The size of the ground state of a sum of two powers, from energies alone

In the continuum in three dimensions, H = −∇² + V(r) (ħ = 1, mass ½), with V(r) = r² + r^(3/2). Without its wavefunction, bound the ground state's kinetic energy ⟨T⟩, ⟨r²⟩, ⟨1/r⟩, the density at the origin, and the polarizability α, defined by the second-order shift −½αF² under a potential Fz. Each gap is relative to the middle of its interval.

Bounds are rounded outwards (lower ones down, upper ones up), and the least transition energy Δ is rounded down. Gaps and other percentages come from the printed numbers.

Validated node counts give 4.153352 < E < 4.153353 for the ground state, and put the lowest p level above 6.745899. So every dipole transition costs at least Δ = 2.59254. The Thomas–Reiche–Kuhn sum Σ(Eₙ − E)|⟨n|z|0⟩|² = 1 then gives ⟨r²⟩ ≤ 3/Δ ≤ 1.1572 and ⟨T⟩ ≥ 3Δ/4 ≥ 1.9444 (Bertlmann–Martin).

For any f, the ground-state energy E(δ) of H + δf is concave in δ, with slope ⟨f⟩ at 0. So ⟨f⟩ lies between (E(δ) − E)/δ and (E − E(−δ))/δ, which need only lower bounds on E(±δ) and the upper bound on E. A numerical wavefunction was used to choose the size of δ, but any δ gives valid bounds.

For f = T, which changes the mass:
δ | E(δ) above | lower | E(−δ) above | upper | gap
0.1 | 4.3430 | 1.89 | 3.9534 | 2.00 | 5.7%
0.02 | 4.192055 | 1.935 | 4.114239 | 1.956 | 1.1%
0.004 | 4.161124 | 1.9427 | 4.145562 | 1.9478 | 0.26%

For f = r²:
δ | E(δ) above | lower | E(−δ) above | upper | gap
0.2 | 4.37792 | 1.122 | 3.91418 | 1.196 | 6.4%
0.04 | 4.199345 | 1.149 | 4.106778 | 1.165 | 1.4%
0.008 | 4.162596 | 1.1553 | 4.144084 | 1.1587 | 0.29%

For f = 1/r:
δ | E(δ) above | lower | E(−δ) above | upper | gap
0.2 | 4.40849 | 1.275 | 3.89178 | 1.308 | 2.6%
0.04 | 4.204882 | 1.2882 | 4.101564 | 1.2948 | 0.51%
0.008 | 4.163678 | 1.2906 | 4.143015 | 1.2923 | 0.13%

For f = V′ = 1.5√r + 2r:
δ | E(δ) above | lower | E(−δ) above | upper | gap
0.05 | 4.324473 | 3.422 | 3.980954 | 3.448 | 0.76%
0.01 | 4.187677 | 3.4324 | 4.118975 | 3.4378 | 0.16%
0.002 | 4.160221 | 3.4340 | 4.146480 | 3.4365 | 0.073%

From ⟨T⟩ ≤ 1.9478, Heisenberg's inequality gives ⟨r²⟩ ≥ 2.25/⟨T⟩ ≥ 1.1551, and its Coulomb version gives ⟨1/r⟩ ≤ √⟨T⟩ ≤ 1.3957. The first is exact for a Gaussian and the second for an exponential. At the uncertified true values, ⟨T⟩ ≈ 1.9453, ⟨r²⟩ ≈ 1.1570 and ⟨1/r⟩ ≈ 1.2915, these two inequalities miss by 0.032% and 8.0%, while the sum rule misses ⟨r²⟩ by at most 0.02% and ⟨T⟩ by 0.046%.

Altogether 1.1553 ≤ ⟨r²⟩ ≤ 1.1572. Since α = 2Σ|⟨n|z|0⟩|²/(Eₙ − E), Cauchy–Schwarz with the sum rule gives α ≥ ⟨r²⟩²/4.5 ≥ 0.29660 (Kirkwood), and replacing each denominator by Δ gives α ≤ 2⟨r²⟩/(3Δ) ≤ 0.29758. By Schwinger's identity, |ψ(0)|² = ⟨V′⟩/(4π) is between 0.27326 and 0.27347.

The same steps for other parameters, each with its own small δ:
- V = r² + 0.2r^(3/2) has Δ = 2.1257 and 1.594 ≤ ⟨T⟩ ≤ 1.597, so 1.408 ≤ ⟨r²⟩ ≤ 1.412, which miss the uncertified 1.4112 by 0.23% and 0.057%. Concavity gives ⟨r²⟩ ≥ 1.409, so 0.441 ≤ α ≤ 0.443.
- V = r² + 4r^(3/2) has Δ = 4.0141 and 3.010 ≤ ⟨T⟩ ≤ 3.02, so 0.7450 ≤ ⟨r²⟩ ≤ 0.7474, which miss the uncertified 0.74694 by 0.26% and 0.062%. Concavity gives ⟨r²⟩ ≥ 0.7458, so 0.123 ≤ α ≤ 0.125.
- V = r² + 15r^(3/2) has Δ = 7.5593 and 5.669 ≤ ⟨T⟩ ≤ 5.692, so 0.3952 ≤ ⟨r²⟩ ≤ 0.3969, which miss the uncertified 0.39651 by 0.33% and 0.098%. Concavity gives ⟨r²⟩ ≥ 0.3958, so 0.0348 ≤ α ≤ 0.0351.